Ground state of 18 particles with the Coulomb repulsion 1/r on a spherical cap

18 identical classical particles lie on the part z ≥ −1/2 of the sphere ρ² + z² = 1 (ρ is the distance from the z axis). Each of the 153 pairs adds v = 1/r, with r the straight-line distance. Enclose the lowest energy E₀ over all configurations.

Bounds are rounded outwards (lower ones down, upper ones up). Gaps come from the printed bounds, and shares of the gap are rounded so that they add up.

The tangent in r² at r = 1.46 gives v ≥ 1.0273 − 0.16067r² (rounded outwards). All points lie in a ball of squared radius 1, so Σ_pairs r² ≤ 324, and E₀ ≥ 105.1. A regular 18-gon at ρ = 1 has the distances 0.347, 0.684, 1, 1.286, 1.532, 1.732, 1.879, 1.97, 2. Unrounded, they give v = 2.8794, 1.4619, 1.0000, 0.77786, 0.65270, 0.57735, 0.53209, 0.50771, 0.50000, so E₀ ≤ 155.6.

The best of 600 numerical descents (point group Cs), with its particles grouped by place on the meridian, and with distances and energies from the unrounded positions:
particles | ρ | z | azimuths φ (°) | nearest r | Σv within
4 | 0.561 | 0.828 | 51 142 231 320 | 0.787 | 6.827
7 | 0.97 to 0.99 | 0.16 to 0.25 | 0 51 102 154 204 257 308 | 0.79 to 0.84 | 16.483
7 | 0.866 | −0.5 | 24 77 127 180 231 282 334 | 0.73 to 0.75 | 18.633
Pairs between rows add 24.175 (1 with 2), 17.045 (1 with 3), 38.589 (2 with 3). The total, verified and rounded up, gives E₀ ≤ 121.752.

Let K(x, x′) = Σ_m K_m(s, s′) cos m(φ − φ′), s being the place on the meridian. If each K_m is a positive semidefinite form in a few functions of s, then Σ_ij K, with i = j included, is a sum of squares. Subtracting it and sharing the one-body terms among the pairs gives E₀ ≥ 153 min [v − 2K(x, x′) + W(x) + W(x′)] with W = −K(x, x)/17. With functions adapted to the trial configuration above, a semidefinite program picks K at sampled positions, and the minimum is then bounded rigorously on small cells that cover all positions. Its dual, the relaxed optimum, is a pair distribution that no configuration need have. The table gives its (uncertified) particle count and mean z in zones cut midway between the rows above. Gaps are relative to 18a|v′(a)| = 22.9, with a = 0.786 the median nearest distance.
functions for m = 0, 1, … | relaxed optimum | lower bound | gap | seconds
4 2 1 1 | 6.93 at 0.65, 0.77 at 0.51, 10.3 at −0.5 | 112.89 | 39% | 4.5
5 3 2 2 1 | 4.84 at 0.76, 4.23 at 0.28, 8.93 at −0.49 | 118.69 | 13% | 4.7
6 5 4 4 3 2 1 | 3.71 at 0.82, 6.54 at 0.26, 7.75 at −0.5 | 121.475 | 1.2% | 5.9
9 7 6 6 5 4 4 3 2 1 | 3.48 at 0.85, 7.08 at 0.26, 7.44 at −0.5 | 121.672 | 0.35% | 8.1
11 10 9 8 8 7 7 6 5 4 3 3 2 1 | 3.49 at 0.85, 7.06 at 0.26, 7.45 at −0.5 | 121.682 | 0.31% | 12

A harmonic costs nothing on a thin ring where its own sum vanishes. On the trial's first row of 7, the unrounded angles give Σ_ij cos m(φ − φ′) = 0.0008, 3×10⁻⁵, 0.02, 0.03, 8×10⁻⁵, 0.03, 48.7, 0.06, 0.001, 0.23, 0.24, 5×10⁻⁵, 0.12 for m = 1 to 13. Of the best kernel's gap of 0.070 (with shares from unrounded values), 47% is the trial's Σ_ij K, led by m = 0 (28%), m = 7 (8%) and m = 3 (6%). Passing from sampled positions to whole cells loses 20%, and the rest is pairs above the minimum.

The number n of particles with z > cos(5π/16) ≈ 0.556 is 4 in the trial and 3.49 in the best kernel's relaxed optimum. Once n is fixed, pairs with two, one or no particles there can have separate minima. For n = 4 a new kernel gives 6 × 0.800556 + 56 × 0.797093 + 91 × 0.794089 ≥ 121.702. One more kernel is made for n = 0 to 3 together and one for n = 5 to 18 together (41 s in all), and each n takes the best bound from any kernel, the earlier ones included:
n | E, at least
0 to 1 | 121.897
2 | 121.829
3 | 121.717
4 | 121.702
5 | 121.770
6 | 121.861
7 to 18 | 121.951
Bounds above 121.752 rule out all but n = 3 and 4 for a ground state. In all, 121.702 ≤ E₀ ≤ 121.752, a gap of 0.22% against the tangent's 73%.